Density-matrix bounds for thioketene (H₂CCS) as the C1–C2 bond stretches, (6e, 6o)

The model geometry is planar C2v, with these bond lengths in Å: C1–C2 1.31; C2–S 1.56; C1–H1, C1–H2 1.09. Angles: C1–C2–S 180°, H1–C1–C2 121°. From there C1–C2 is set to r = 1.1, 1.31, 1.6, 1.9, 2.2, 2.6 and 3.3 Å, the pieces moving rigidly. At each point H is the Coulomb Hamiltonian of 6 electrons in the 6 natural orbitals of a ¹A₁ CASSCF/cc-pVDZ solution, with 12 inner orbitals (8 a₁, 2 b₁, 2 b₂) kept full. This finite model is defined by its integrals in double precision, and its lower bounds say nothing about the continuum.

Orbitals at 1.31 Å (C2v labels; main atomic weights):
1 (a₁): σ(C1–C2); C1 2p 39%, C2 2p 27%, C2 2s 23%
2 (b₁): π(C1–C2); C1 2p 54%, C2 2p 44%
3 (b₂): in-plane π(C2–S); S 3p 61%, C2 2p 37%
4 (b₂): in-plane π*(C2–S); C2 2p 58%, S 3p 37%
5 (b₁): π*(C1–C2); C2 2p 48%, C1 2p 44%
6 (a₁): σ*(C1–C2); C2 2s 33%, C1 2p 27%, C1 2s 23%

E(r) is H's lowest singlet eigenvalue, in millihartree (mEh) from −474.378 hartree. The correlation energy will mean its depth below the restricted Hartree–Fock solution of H that is reached from Φ, the closed-shell determinant of these orbitals with most weight in that state. How do the lower bounds hold up along this path, and do MP2 or coupled cluster fall below them?

Energy bounds are rounded outwards (lower ones down, upper ones up), and MP2, CCSD and CCSD(T) energies towards E. The bounds' gaps, and the percentages that follow, come from the printed numbers.

⟨H⟩ is linear in the one- and two-electron density matrices (the moments), so its minimum under conditions that every state obeys is a lower bound, here certified in interval arithmetic. The minimizing moments are called the optimum. With annihilators a, occupations n = a†a and their total N, ⟨B†B⟩ ≥ 0 for any linear combination B of monomials aa (D), a†a† (Q) or a†a (G). For aaa (T1) or a†aa (T2), the three-electron terms cancel in ⟨B†B + BB†⟩ ≥ 0. The moments are spin-invariant, and obey the sum rules ⟨X(N − 6)⟩ = ⟨XS_z⟩ = 0 for X = 1 or a†a.

Full CI gives the trial state Ψ (¹A₁), which is numerically exact, so the gaps below are the lower bounds' own slack.
r | natural occupations | weight of Φ | correlation energy | E ≤
1.1 Å | 1.99 1.97 1.94 0.06 0.03 0.01 | 0.95 | 59.2 | 18.465
1.31 Å | 1.98 1.94 1.93 0.08 0.06 0.02 | 0.93 | 77.1 | −77.562
1.6 Å | 1.96 1.91 1.88 0.12 0.09 0.04 | 0.88 | 104 | −31.025
1.9 Å | 1.92 1.91 1.76 0.23 0.09 0.08 | 0.81 | 131 | 53.872
2.2 Å | 1.90 1.83 1.60 0.39 0.18 0.10 | 0.70 | 144 | 121.976
2.6 Å | 1.95 1.94 1.80 0.19 0.07 0.04 | 0.85 | 67.7 | 147.786
3.3 Å | 1.95 1.94 1.90 0.10 0.07 0.04 | 0.90 | 62.3 | 123.375

Lower bounds, with each gap as a share of the correlation energy:
r | DQ | DQG | DQG+T1 | DQG+T1+T2
1.1 Å | −105.5 (209%) | 14.97 (5.9%) | 17.838 (1.1%) | 18.405 (0.10%)
1.31 Å | −264.6 (243%) | −82.66 (6.6%) | −78.664 (1.4%) | −77.712 (0.19%)
1.6 Å | −325 (283%) | −39.14 (7.8%) | −33.14 (2.0%) | −31.428 (0.39%)
1.9 Å | −366 (321%) | 41.60 (9.4%) | 50.49 (2.6%) | 53.074 (0.61%)
2.2 Å | −483 (420%) | 105.86 (11%) | 117.06 (3.4%) | 120.852 (0.78%)
2.6 Å | −432 (856%) | 142.39 (8.0%) | 146.877 (1.3%) | 147.678 (0.16%)
3.3 Å | −499 (999%) | 120.98 (3.8%) | 123.010 (0.59%) | 123.361 (0.022%)
mean seconds | 0.03 | 0.06 | 0.1 | 0.3

Next is the DQG optimum, uncertified. An eigenvalue is the least value of a condition's mean square over B with coefficients of norm 1 (– if above −10⁻⁵).
r | DQG gap | largest difference from Ψ's occupations | T1 eigenvalue | T2 eigenvalue | gap closed by T1
1.1 Å | 3.495 | 0.0038 | −0.0036 | −0.0055 | 82%
1.31 Å | 5.098 | 0.0060 | −0.0059 | −0.0086 | 78%
1.6 Å | 8.115 | 0.013 | −0.010 | −0.015 | 74%
1.9 Å | 12.272 | 0.016 | −0.018 | −0.023 | 72%
2.2 Å | 16.116 | 0.040 | −0.035 | −0.040 | 69%
2.6 Å | 5.396 | 0.045 | −0.026 | −0.039 | 83%
3.3 Å | 2.395 | 0.0066 | −0.016 | −0.036 | 85%

At 1.31 Å, Ψ has the leading weights |222000⟩ 0.926, |220200⟩ 0.034, |202020⟩ 0.023 (digits are occupations of that point's natural orbitals, in order). The DQG optimum violates T1, for example on orbitals 2 [π(C1–C2)], 3 [in-plane π(C2–S)], 4 [in-plane π*(C2–S)] and 5 [π*(C1–C2)]. Take B₁ = a₄↓a₄↑a₂↑ and B₂ = a₅↑a₄↓a₃↑ (braces are anticommutators).
rounded mean of | Ψ | DQG
{B₁†, B₁} = n₂↑n₄↑n₄↓ + (1−n₂↑)(1−n₄↑)(1−n₄↓) = 1 − n₂↑ − n₄↑ − n₄↓ + n₂↑n₄↑ + n₂↑n₄↓ + n₄↑n₄↓ | 0.0623 | 0.0666
{B₂†, B₂} = n₃↑n₄↓n₅↑ + (1−n₃↑)(1−n₄↓)(1−n₅↑) | 0.0016 | −0.0002
{B₁†, B₂} = −[n₄↓ + (1−n₄↓)]a†₂↑a†₄↑a₅↑a₃↑ = −a†₂↑a†₄↑a₅↑a₃↑ | −0.0096 | −0.0138
The last column's −0.0002 for B₂ is already impossible, and the cross term makes it worse. For B = B₁ + 3B₂, ⟨B†B + BB†⟩ = 0.0666 − 9×0.0002 − 6×0.0138 = −0.0180, against 0.0191 in Ψ. Alone, this 2×2 block gives E ≥ −82.22, closing 8.6% of the gap.

That optimum also violates T2, for example on orbitals 2 [π(C1–C2)], 3 [in-plane π(C2–S)], 4 [in-plane π*(C2–S)] and 5 [π*(C1–C2)]. Take B₁ = a†₅↓a₄↓a₄↑ and B₂ = a†₂↓a₄↑a₃↓.
rounded mean of | Ψ | DQG
{B₁†, B₁} = n₄↑n₄↓(1−n₅↓) + (1−n₄↑)(1−n₄↓)n₅↓ = n₅↓ + n₄↑n₄↓ − n₄↑n₅↓ − n₄↓n₅↓ | 0.0622 | 0.0640
{B₂†, B₂} = (1−n₂↓)n₃↓n₄↑ + n₂↓(1−n₃↓)(1−n₄↑) | 0.0017 | −0.0006
{B₁†, B₂} = −[n₄↑ + (1−n₄↑)]a†₂↓a†₄↓a₅↓a₃↓ = −a†₂↓a†₄↓a₅↓a₃↓ | −0.0096 | −0.0138
The last column's −0.0006 for B₂ is already impossible, and the cross term makes it worse. For B = B₁ + 3B₂, ⟨B†B + BB†⟩ = 0.0640 − 9×0.0006 − 6×0.0138 = −0.0242, against 0.0199 in Ψ. Alone, this 2×2 block gives E ≥ −82.26, closing 7.8% of the gap.

At 2.2 Å, where the DQG gap is largest in mEh, Ψ has the leading weights |222000⟩ 0.696, |220200⟩ 0.132, |211110⟩ 0.058. The DQG optimum violates T2, for example on orbitals 1 [in-plane π(C2–S)], 3 [π(C1–C2)] and 6 [in-plane π*(C2–S)]. For B = a†₃↓a₆↑a₁↑, {B†, B} = n₁↑(1−n₃↓)n₆↑ + (1−n₁↑)n₃↓(1−n₆↑) = n₃↓ − n₁↑n₃↓ + n₁↑n₆↑ − n₃↓n₆↑ has the mean 0.003 in Ψ, but −0.016 in that optimum. Alone, this inequality gives E ≥ 106.40, closing 3.4% of the gap.

That optimum also violates T1, for example on orbitals 1 [in-plane π(C2–S)], 4 [π*(C1–C2, C2–S)] and 6 [in-plane π*(C2–S)]. For B = a₆↓a₄↑a₁↑, {B†, B} = n₁↑n₄↑n₆↓ + (1−n₁↑)(1−n₄↑)(1−n₆↓) = 1 − n₁↑ − n₄↑ − n₆↓ + n₁↑n₄↑ + n₁↑n₆↓ + n₄↑n₆↓ has the mean 0.004 in Ψ, but −0.013 in that optimum. Alone, this inequality gives E ≥ 106.28, closing 2.6% of the gap.

At 3.3 Å, Ψ has the leading weights |222000⟩ 0.898, |220200⟩ 0.048, |202020⟩ 0.027. The DQG optimum violates T1, for example on orbitals 1 [on C2], 3 [on C1] and 6 [π*(C2–S)]. For B = a₆↓a₃↑a₁↑, {B†, B} = n₁↑n₃↑n₆↓ + (1−n₁↑)(1−n₃↑)(1−n₆↓) = 1 − n₁↑ − n₃↑ − n₆↓ + n₁↑n₃↑ + n₁↑n₆↓ + n₃↑n₆↓ has the rounded mean 0.000 in Ψ, but −0.012 in that optimum. Alone, this inequality, the better of two tried, gives E ≥ 121.13, closing 6.3% of the gap.

MP2, CCSD (iterated from the CISD amplitudes) and CCSD(T) are floating-point values for the same H, on the restricted Hartree–Fock solution that Φ relaxes to.
r | HOMO–LUMO gap (hartree) | MP2 | CCSD | CCSD(T)
1.1 Å | 0.57 | 35.8 | 18.556 | 18.521
1.31 Å | 0.54 | −55.1 | −77.32 | −77.406
1.6 Å | 0.46 | −1.0 | −30.10 | −30.45
1.9 Å | 0.39 | 99.2 | 57.9 | 54.89
2.2 Å | 0.34 | 210.5 | 136.3 | 122.071
2.6 Å | 0.48 | 186.3 | 148.13 | 147.99
3.3 Å | 0.53 | 155.9 | 123.523 | 123.472
All the values shown lie above the upper bounds, and so above E.

One point's lower bound and another's upper bound enclose E(3.3 Å) − E(1.31 Å), which the trial energies put at 200.937.
conditions | at least | at most | width over that
DQG | 120.98 − (−77.562) = 198.542 | 123.375 − (−82.66) = 206.035 | 3.7%
DQG+T1 | 123.010 − (−77.562) = 200.572 | 123.375 − (−78.664) = 202.039 | 0.73%
DQG+T1+T2 | 123.361 − (−77.562) = 200.923 | 123.375 − (−77.712) = 201.087 | 0.082%
DQG proves that 1.31 Å is the lowest of these points in this orbital space, whereas DQ cannot rule out 1.1 Å, 1.6 Å, 1.9 Å, 2.2 Å, 2.6 Å or 3.3 Å.